Ising model on the rectangular lattice, with J₁, J₂, W and h

The infinite rectangular lattice consists of the integer points (x, y), with metric R² = x² + 2y². Each site has a spin σ = ±1, and H = Σ J σᵢσⱼ + Σ W σᵢσⱼσₖ − Σ h σᵢ, counting each pair once, with couplings labelled by symmetry class. W acts on every image of the right triangle (0,0), (1,0), (0,1) (4 per site).

class | R² | example | pairs per site
1 | 1 | (0,0) to (1,0) | 1
2 | 2 | (0,0) to (0,1) | 1

Bound the ground-state energy per site, E₀, for (J₁, J₂, W, h) = (5, 1, −1, 1), (3, 1, 1, 6), (4, −1, 1, 2), (−4, 3, −1, 1) and (−4, 2, −1, 1).

With spatial averages M = ⟨σ⟩, C = ⟨σᵢσⱼ⟩ and T = ⟨σᵢσⱼσₖ⟩, the energy per site is E = J₁C₁ + J₂C₂ + 4WT − hM. An inequality that holds in every state of a small cluster can be averaged over all the cluster's symmetry images. That makes it a linear constraint on these moments in any configuration, periodic or not. Below, a, b, c, … are the values on a cluster's sites, in order, and brackets give the classes of their pairs. Each step adds a constraint that the last optimum violates, and minimizes E again. The steps were picked from a wider search, with the final certificate known.

For (5, 1, −1, 1), E = −M + 5C₁ + C₂ − 4T. Term by term, E ≥ −11 at the moments (M, C₁, C₂, T) = (1, −1, −1, 1).
On the pair a (0,0), b (1,0) [in class 1], L₁ = ⟨(1−a)(1−b)⟩ = 1 − 2M + C₁ ≥ 0. It was −2 at the last optimum; now linear programming gives E ≥ −10 at (0, −1, −1, 1).
On the right triangle a (0,0), b (1,0), c (0,1) [ab in class 1; abc in T], ⟨(1−a)(1−b)(1−c) + (1+a)(1+b)(1−c)⟩ = 2 − 2M + 2C₁ − 2T, so L₂ = 1 − M + C₁ − T ≥ 0. It was −1; now E ≥ −9 at (−1, −1, −1, 1).
On the sites of L₁, L₃ = ⟨(1+a)(1+b)⟩ = 1 + 2M + C₁ ≥ 0. It was −2; now E ≥ −19/3 at (−1/3, −1/3, −1, 1).
On (0,0), (0,1) [in class 2], L₄ = ⟨(1+a)(1+b)⟩ = 1 + 2M + C₂ ≥ 0. It was −2/3; now E ≥ −6 at (0, −1, −1, 0).
The certificate is E + 6 = 4L₂ + L₃ + (1/2)L₄ + (1/2)(1 + C₂), in which no term is negative. From above, a search of periodic cells suggests σ = −1 only where x + y ≡ 0 mod 2 (2-site cell). Per cell 2 of 2 and 2 of 2 pairs are antiparallel, which matches the optimum, so E₀ = −6.
Relative to the ordering energy (a uniformly random configuration’s energy minus this one’s), 6, the gap went 83%, 67%, 50%, 5.6%, 0, and dropping one constraint reopens it to 67% (L₂), 17% (L₃) or 5.6% (L₄). For general couplings the multipliers are −4W on L₂, J₁ + 4W on L₃, (−2J₁ − 12W − h)/2 on L₄ and (2J₁ + 2J₂ + 12W + h)/2 on (1 + C₂). Varying J₂ alone, the proof holds for J₂ ≥ 1/2.

For (3, 1, 1, 6), E = −6M + 3C₁ + C₂ + 4T. With L₁ to L₄, E ≥ −8 at (1, 1, −1, −1).
On the sites of L₄, L₅ = ⟨(1−a)(1−b)⟩ = 1 − 2M + C₂ ≥ 0. It was −2, but (0, −1, −1, −1) still reaches −8.
On the sites of L₂, ⟨(1−a)(1−b)(1+c) + (1+a)(1+b)(1+c)⟩ = 2 + 2M + 2C₁ + 2T, so L₆ = 1 + M + C₁ + T ≥ 0. It was −1; now E ≥ −22/3 at (1/3, −1/3, −1/3, −1).
On the rectangle a (0,0), b (1,0), c (0,1), d (1,1), add these lines, whose means follow the arrows:
  ab + cd → 2C₁
  abc + abd + acd + bcd → 4T
Over 2⁴ states the least sum is −2, so L₇ = 1 + C₁ + 2T ≥ 0. It was −4/3; now E ≥ −6 at (1, 1, 1, −1).
On the sites of L₂, ⟨(1−a)(1+b)(1−c) + (1+a)(1−b)(1−c)⟩ = 2 − 2M − 2C₁ + 2T, so L₈ = 1 − M − C₁ + T ≥ 0. It was −2; now E ≥ −5 at (1/2, 0, 0, −1/2).
The certificate is E + 5 = (7/4)L₁ + L₅ + (7/4)L₇ + (1/2)L₈. Take σ = −1 only where 2x + y ≡ 0 mod 4 (4-site cell). Per cell 2 of 4 and 2 of 4 pairs are antiparallel, which matches the optimum, so E₀ = −5.
Relative to the ordering energy, 5, the gap went 60%, 60%, 47%, 20%, 0, and dropping one constraint reopens it to 47% (L₁), 20% (L₅), 47% (L₇) or 20% (L₈). For general couplings the multipliers are (2J₁ − 6J₂ − 4W + 3h)/8 on L₁, J₂ on L₅, (2J₁ + 2J₂ + 12W − h)/8 on L₇ and (4W + h − 2J₁ − 2J₂)/4 on L₈. Varying h alone, the proof holds for 4 ≤ h ≤ 20. Below 4 the structure is beaten by σ = −1 only where x + y ≡ 0 mod 2 (2-site cell), with moments (0, −1, −1, 0). Above 20 it is beaten by σ = +1 everywhere, with moments (1, 1, 1, 1).

For (4, −1, 1, 2), E = −2M + 4C₁ − C₂ + 4T. With L₁ to L₈, E ≥ −5 at (0, −1, 1, 0).
The certificate is E + 5 = L₁ + 2L₇ + (1 + C₁) + (1 − C₂). Take σ = −1 only where x ≡ 0 mod 2 (2-site cell). Per cell 2 of 2 and 0 of 2 pairs are antiparallel, which matches the optimum, so E₀ = −5.
Relative to the ordering energy, 5, dropping one constraint reopens the gap to 13% (L₁) or 40% (L₇). The simpler choice of σ = −1 everywhere has moments (−1, 1, 1, −1), so the certificate's nonzero terms are L₁ = 4 and 1 + C₁ = 2, and it lies 4 + 2 = 6 above the lower bound.

For (−4, 3, −1, 1), E = −M − 4C₁ + 3C₂ − 4T. With L₁ to L₈, E ≥ −11 at (0, 1, −1, 1).
On the sites of L₂, ⟨(1−a)(1+b)(1+c) + (1+a)(1−b)(1+c)⟩ = 2 + 2M − 2C₁ − 2T, so L₉ = 1 + M − C₁ − T ≥ 0. It was −1; now E ≥ −7 at (0, 1, −1, 0).
The certificate is E + 7 = (5/2)L₅ + 4L₉ + (1/2)(1 + C₂). Take σ = −1 only where y ≡ 0 mod 2 (2-site cell). Per cell 0 of 2 and 2 of 2 pairs are antiparallel, which matches the optimum, so E₀ = −7.
Relative to the ordering energy, 7, the gap went 57%, 0, and dropping one constraint reopens it to 71% (L₅) or 57% (L₉). For general couplings the multipliers are (h − 4W)/2 on L₅, −4W on L₉, 4W − J₁ on (1 − C₁) and (2J₂ + 4W − h)/2 on (1 + C₂). Varying h alone, the proof holds for −4 ≤ h ≤ 2. Above 2 the structure is beaten by σ = +1 everywhere, with moments (1, 1, 1, 1).

For (−4, 2, −1, 1), E = −M − 4C₁ + 2C₂ − 4T. With L₁ to L₉, E ≥ −7 at (1, 1, 1, 1).
The certificate is E + 7 = 2L₅ + 3L₉ + (1 − C₁) + (1 − T). Take σ = +1 everywhere. Per cell 0 of 1 and 0 of 1 pairs are antiparallel, which matches the optimum, so E₀ = −7.
Relative to the ordering energy, 7, dropping one constraint reopens the gap to 57% (L₅) or 43% (L₉). As M = 1 + L₉ − (1 − C₁) − (1 − T), and M ≤ 1 always, any configuration within ε of E₀ has 1 − ε ≤ M ≤ 1.

The searches whose results were kept took 0.7 s.